Local energies for the quantum dimer model on an open ladder of five rungs

The bonds ⟨ij⟩ are 1–2, 1–3, 2–4, 3–4, 3–5, 4–6, 5–6, 5–7, 6–8, 7–8, 7–9, 8–10, 9–10. The states are the coverings of all sites by disjoint bonds. Each way of re-pairing two dimers has amplitude −t, and adds v to the energy of the covering that allows it. Enclose the lowest eigenvalue E₀ for
  (a) t = 2; v = −1
  (b) t = 1; v = 0

Bounds are rounded outwards (lower ones down, upper ones up). Percentages come from the rounded numbers as printed.

(a) No off-diagonal element is positive, so by Perron–Frobenius some ground state is nonnegative and has every symmetry. Up to the site permutations (1 9)(2 10)(3 7)(4 8) and (1 10)(2 9)(3 8)(4 7)(5 6), the amplitudes (with their weights) are ψ₁ on [1–2 3–4 5–6 7–8 9–10] (1), ψ₂ on [1–2 3–4 5–6 7–9 8–10] (2), ψ₃ on [1–2 3–4 5–7 6–8 9–10] (2), ψ₄ on [1–2 3–5 4–6 7–9 8–10] (2), ψ₅ on [1–3 2–4 5–6 7–9 8–10] (1). The weight w counts the configurations that share an amplitude. H is symmetric for the squared norm Σ wψ², and ⟨H⟩ = Σ wψ(Hψ)/Σ wψ². On the amplitudes, H acts as
  (Hψ)₁ = −4ψ₁ − 4ψ₂ − 4ψ₃
  (Hψ)₂ = −2ψ₁ − 3ψ₂ − 2ψ₄ − 2ψ₅
  (Hψ)₃ = −2ψ₁ − 2ψ₃ − 2ψ₄
  (Hψ)₄ = −2ψ₂ − 2ψ₃ − 2ψ₄
  (Hψ)₅ = −4ψ₂ − 2ψ₅
The row sums are −12, −9, −6, −6, −6, so E₀ ≥ −12 (Gershgorin).

For any positive ψ, the lowest level is a weighted average of the entry-by-entry ratios Hψ/ψ, as the overlap of ψ with that nonnegative ground state shows. So the least ratio is a lower bound (Barta), while ⟨H⟩ is an upper bound. ψ = (4, 3, 2, 2, 2) gives Hψ = (−36, −25, −16, −14, −16), with ratios of about −9, −8.33, −8, −7, −8. The least gives E₀ ≥ −9, and ⟨H⟩ = (−144 − 150 − 64 − 56 − 32)/(16 + 18 + 8 + 8 + 4) = −223/27 ≤ −8.2592.

ψ = (17, 11, 8, 6, 7) gives Hψ = (−144, −93, −62, −50, −58), with ratios of about −8.47, −8.45, −7.75, −8.33, −8.29. The least gives E₀ ≥ −144/17 ≥ −8.4706, and ⟨H⟩ = (−2448 − 2046 − 992 − 600 − 406)/(289 + 242 + 128 + 72 + 49) = −541/65 ≤ −8.3230.

ψ = (70, 46, 30, 24, 29) gives Hψ = (−584, −384, −248, −200, −242), with ratios of about −8.34, −8.35, −8.27, −8.33, −8.34. The least gives E₀ ≥ −192/23 ≥ −8.3479, and ⟨H⟩ = (−40880 − 35328 − 14880 − 9600 − 7018)/(4900 + 4232 + 1800 + 1152 + 841) ≤ −8.3331.

Hence −8.3479 ≤ E₀ ≤ −8.3331, a gap of 0.34% of the trial energy's depth below the best unsymmetrized configuration (at −4). Numerically (uncertified) E₀ ≈ −8.3333, so the lower bound has 99% of the slack.

(b) Now
  (Hψ)₁ = −2ψ₂ − 2ψ₃
  (Hψ)₂ = −ψ₁ − ψ₄ − ψ₅
  (Hψ)₃ = −ψ₁ − ψ₄
  (Hψ)₄ = −ψ₂ − ψ₃
  (Hψ)₅ = −2ψ₂
The row sums are −4, −3, −2, −2, −2, so E₀ ≥ −4.

ψ = (5, 4, 3, 3, 3) gives Hψ = (−14, −11, −8, −7, −8), with ratios of about −2.8, −2.75, −2.67, −2.33, −2.67. The least gives E₀ ≥ −14/5 = −2.8, and ⟨H⟩ = (−70 − 88 − 48 − 42 − 24)/(25 + 32 + 18 + 18 + 9) = −8/3 ≤ −2.6666.

ψ = (18, 14, 10, 9, 11) gives Hψ = (−48, −38, −27, −24, −28), with ratios of about −2.67, −2.71, −2.7, −2.67, −2.55. The least gives E₀ ≥ −19/7 ≥ −2.7143, and ⟨H⟩ = (−864 − 1064 − 540 − 432 − 308)/(324 + 392 + 200 + 162 + 121) = −3208/1199 ≤ −2.6755.

ψ = (82, 64, 46, 41, 48) gives Hψ = (−220, −171, −123, −110, −128), with ratios of about −2.68, −2.67, −2.67, −2.68, −2.67. The least gives E₀ ≥ −110/41 ≥ −2.6830, and ⟨H⟩ = (−18040 − 21888 − 11316 − 9020 − 6144)/(6724 + 8192 + 4232 + 3362 + 2304) ≤ −2.6762.

Hence −2.6830 ≤ E₀ ≤ −2.6762, a gap of 0.25% of the trial energy's depth below the best unsymmetrized configuration (at 0). Numerically E₀ ≈ −2.67624, so the lower bound has over 99% of the slack.